Testing a local energy checked on a grid for a sextic potential in three dimensions

(a) A particle in three dimensions has H = −∇² + V with V = 4r⁶ (ħ²/2m = 1). E₀ is its lowest energy. The ground state has no node, so work among radial states. Here ∇²ψ = ψ″ + 2ψ′/r, with weight r². Let C be the least value of Hξ/ξ at r = 1/2, 1 and 2, where ξ > 0 has −ξ′/ξ = r³ + 2r. Prove or refute the claim E₀ ≥ C.
(b) A particle in three dimensions has H = −∇² + V with V = 4r⁶ (ħ²/2m = 1). E₀ is its lowest energy with angular momentum ℓ = 1. Writing ψ = rYf(r), with Y a spherical harmonic, makes f a radial function in 5 dimensions, with ∇²f = f″ + 4f′/r and weight r⁴. Let C be the least value of Hξ/ξ at r = 1/2, 1 and 2, where ξ > 0 stands for f and has −ξ′/ξ = 3r² + 1/2. Prove or refute the claim E₀ ≥ C.
(c) A particle in three dimensions has H = −∇² + V with V = 4r⁶ (ħ²/2m = 1). E₀ is its lowest energy with angular momentum ℓ = 3. Writing ψ = r³Yf(r), with Y a spherical harmonic, makes f a radial function in 9 dimensions, with ∇²f = f″ + 8f′/r and weight r⁸. Let C be the least value of Hξ/ξ at r = 1/2, 1 and 2, where ξ > 0 stands for f and has −ξ′/ξ = 4r² + 1/(2r). Prove or refute the claim E₀ ≥ C.

Bounds are rounded outwards (lower ones down, upper ones up). Gaps and percentages come from the rounded numbers as printed.

(a) The local energy is 4r⁶ + (5r² + 6) − (r⁶ + 4r⁴ + 4r²) = 3r⁶ − 4r⁴ + r² + 6, with the values
  r = 1/2: 3/64 − 1/4 + 1/4 + 6 = 387/64
  r = 1: 3 − 4 + 1 + 6 = 6
  r = 2: 192 − 64 + 4 + 6 = 138
so C = 6. But at r = 3/4 it is 2187/4096 − 81/64 + 9/16 + 6 = 23883/4096, which is lower, so Barta's inequality with ξ does not give C.

For real W(r), integrating ‖ψ′ + Wψ‖² by parts gives H = A†A + U, with A = d/dr + W and U = V + div W − W², where div W = W′ + 2W/r (it is enough to treat ψ that vanish near r = 0). As A†A ≥ 0, E₀ ≥ inf U, and a number lies under U if the difference can be written with no negative term. With W = kr³ + br² + ar, U = (4 − k²)r⁶ − 2bkr⁵ − (2ak + b²)r⁴ − 2abr³ + (5k − a²)r² + 4br + 3a, and inf U is largest near a = 2.32, b = −1.02 and k = 1.94. For W = 37r³/20 − 19r²/20 + 23r/10,
  div W = 37r²/4 − 19r/5 + 69/10 and W² = 1369r⁶/400 − 703r⁵/200 + 753r⁴/80 − 437r³/100 + 529r²/100
  U = 231r⁶/400 + 703r⁵/200 − 753r⁴/80 + 437r³/100 + 99r²/25 − 19r/5 + 69/10
  U − 121/20 = (r − 1/2)²[r(r − 1)²(231r/400 + 2099/400) + (285/64)(r − 5/6)² + 91r/1600 + 103/1920] + (1/16)(r − 1)² + 3r/6400 + 1/1024 ≥ 0
so E₀ ≥ 121/20 = 6.05. That exceeds C, so the claim is true here.

Upper bound. The mean energy of any trial state is at least E₀. The state ψ = e^(−ar²/2) has ⟨rⁿ⁺²⟩/⟨rⁿ⟩ = (n + 3)/(2a), and kinetic energy 3a/2. So ⟨H⟩ = 3a/2 + 105/(2a³), which has a minimum near a = 3.20, and a = 3 gives E₀ ≤ 9/2 + 35/18 = 58/9 < 6.445.

A more flexible state does better. Take ψ = (1 + 3r²/2)φ with φ = e^(−9r²/4), so that ψ′/φ = −27r³/4 − 3r/2. Averaging over the normalized φ², ⟨rⁿ⁺²⟩/⟨rⁿ⟩ = (n + 3)/9, so ⟨r²⟩ = 1/3, ⟨r⁴⟩ = 5/27, ⟨r⁶⟩ = 35/243, ⟨r⁸⟩ = 35/243 and ⟨r¹⁰⟩ = 385/2187. Then
  norm = ⟨9r⁴/4 + 3r² + 1⟩ = 5/12 + 1 + 1 = 29/12
  kinetic = ⟨729r⁶/16 + 81r⁴/4 + 9r²/4⟩ = 105/16 + 15/4 + 3/4 = 177/16
  potential = ⟨9r¹⁰ + 12r⁸ + 4r⁶⟩ = 385/243 + 140/81 + 140/243 = 35/9
and E₀ ≤ (177/16 + 35/9)/(29/12) = 2153/348 < 6.187.

So 6.050 ≤ E₀ ≤ 6.187, a gap of 2.2% of the zero-point energy. Numerically (uncertified) E₀ ≈ 6.1357. On the same scale the lower bound misses it by 1.4%, and the upper bounds 6.445 and 6.187 by 5.0% and 0.84%. C = 6 lies below the numerical E₀ by 2.2% of that scale.

(b) The local energy is 4r⁶ + (18r + 2/r) − (9r⁴ + 3r² + 1/4) = 4r⁶ − 9r⁴ − 3r² + 18r − 1/4 + 2/r, with the values
  r = 1/2: 1/16 − 9/16 − 3/4 + 9 − 1/4 + 4 = 23/2
  r = 1: 4 − 9 − 3 + 18 − 1/4 + 2 = 47/4
  r = 2: 256 − 144 − 12 + 36 − 1/4 + 1 = 547/4
so C = 23/2 = 11.5. But at r = 1/3 it is 4/729 − 1/9 − 1/3 + 6 − 1/4 + 6 = 32983/2916, which is lower, so Barta's inequality with ξ does not give C.

For real W(r), integrating ‖f′ + Wf‖² by parts gives H = A†A + U, with A = d/dr + W and U = V + div W − W², where div W = W′ + 4W/r (it is enough to treat f that vanish near r = 0). With W = br² + a, U = 4r⁶ − b²r⁴ − 2abr² + 6br − a² + 4a/r, and inf U is largest near a = 0.597 and b = 2.83. For W = 14r²/5 + 5/8,
  div W = 84r/5 + 5/(2r) and W² = 196r⁴/25 + 7r²/2 + 25/64
  U = 4r⁶ − 196r⁴/25 − 7r²/2 + 84r/5 − 25/64 + 5/(2r)
  r(U − 231/20) = 4r⁷ − 196r⁵/25 − 7r³/2 + 84r²/5 − 3821r/320 + 5/2 = (r − 1)²[r(r − 1/2)²(4r² + 12r + 379/25) + (24863/2050)(r − 41/92)² + 721r²/2050] + (1/32)(r − 33/20)² + 79/12800 ≥ 0
so E₀ ≥ 231/20 = 11.55. That exceeds C, so the claim is true here.

Upper bound. The state f = e^(−ar²/2) has ⟨rⁿ⁺²⟩/⟨rⁿ⟩ = (n + 5)/(2a), and kinetic energy 5a/2. So ⟨H⟩ = 5a/2 + 315/(2a³), which has a minimum near a = 3.71, and a = 4 gives E₀ ≤ 10 + 315/128 = 1595/128 < 12.461.

A more flexible state does better. Take f = (1 + 2r²)φ with φ = e^(−5r²/2), so that f′/φ = −10r³ − r. Averaging over the normalized φ², ⟨rⁿ⁺²⟩/⟨rⁿ⟩ = (n + 5)/10, so ⟨r²⟩ = 1/2, ⟨r⁴⟩ = 7/20, ⟨r⁶⟩ = 63/200, ⟨r⁸⟩ = 693/2000 and ⟨r¹⁰⟩ = 9009/20000. Then
  norm = ⟨4r⁴ + 4r² + 1⟩ = 7/5 + 2 + 1 = 22/5
  kinetic = ⟨100r⁶ + 20r⁴ + r²⟩ = 63/2 + 7 + 1/2 = 39
  potential = ⟨16r¹⁰ + 16r⁸ + 4r⁶⟩ = 9009/1250 + 693/125 + 63/50 = 8757/625
and E₀ ≤ (39 + 8757/625)/(22/5) = 1506/125 = 12.048.

So 11.550 ≤ E₀ ≤ 12.048, a gap of 4.2% of the height above the bottom of the well. Numerically (uncertified) E₀ ≈ 11.9720. On the same scale the lower bound misses it by 3.5%, and the upper bounds 12.461 and 12.048 by 4.1% and 0.63%. C = 11.5 lies below the numerical E₀ by 3.9% of that scale.

(c) The local energy is 4r⁶ + (40r + 7/(2r²)) − (16r⁴ + 4r + 1/(4r²)) = 4r⁶ − 16r⁴ + 36r + 13/(4r²), with the values
  r = 1/2: 1/16 − 1 + 18 + 13 = 481/16
  r = 1: 4 − 16 + 36 + 13/4 = 109/4
  r = 2: 256 − 256 + 72 + 13/16 = 1165/16
so C = 109/4 = 27.25. But at r = 3/2 it is 729/16 − 81 + 54 + 13/9 = 2881/144, which is lower, so Barta's inequality with ξ does not give C.

Take f = (1 + 4r²)φ with φ = e^(−3r²), so that f′/φ = 2r − 24r³. Averaging over the normalized φ², ⟨rⁿ⁺²⟩/⟨rⁿ⟩ = (n + 9)/12, so ⟨r²⟩ = 3/4, ⟨r⁴⟩ = 11/16, ⟨r⁶⟩ = 143/192, ⟨r⁸⟩ = 715/768 and ⟨r¹⁰⟩ = 12155/9216. Then
  norm = ⟨16r⁴ + 8r² + 1⟩ = 11 + 6 + 1 = 18
  kinetic = ⟨576r⁶ − 96r⁴ + 4r²⟩ = 429 − 66 + 3 = 366
  potential = ⟨64r¹⁰ + 32r⁸ + 4r⁶⟩ = 12155/144 + 715/24 + 143/48 = 8437/72
and E₀ ≤ (366 + 8437/72)/18 = 34789/1296 < 26.85. That is less than C, so the claim is false.

A valid lower bound. For real W(r), integrating ‖f′ + Wf‖² by parts gives H = A†A + U, with A = d/dr + W and U = V + div W − W², where div W = W′ + 8W/r (it is enough to treat f that vanish near r = 0). With W = ar, U = 4r⁶ − a²r² + 9a, and inf U is largest near a = 3.95. For W = 4r,
  div W = 36 and W² = 16r²
  U = 4r⁶ − 16r² + 36
  U − 47/2 = 4r⁶ − 16r² + 25/2 = 4r²(r² − 1)² + 8(r² − 5/4)² ≥ 0
so E₀ ≥ 47/2 = 23.5.

So 23.50 ≤ E₀ ≤ 26.85, a gap of 13% of the height above the bottom of the well. Numerically (uncertified) E₀ ≈ 26.732. On the same scale the lower bound misses it by 12%, and the upper by 0.44%. C = 27.25 lies above the numerical E₀ by 1.9% of that scale.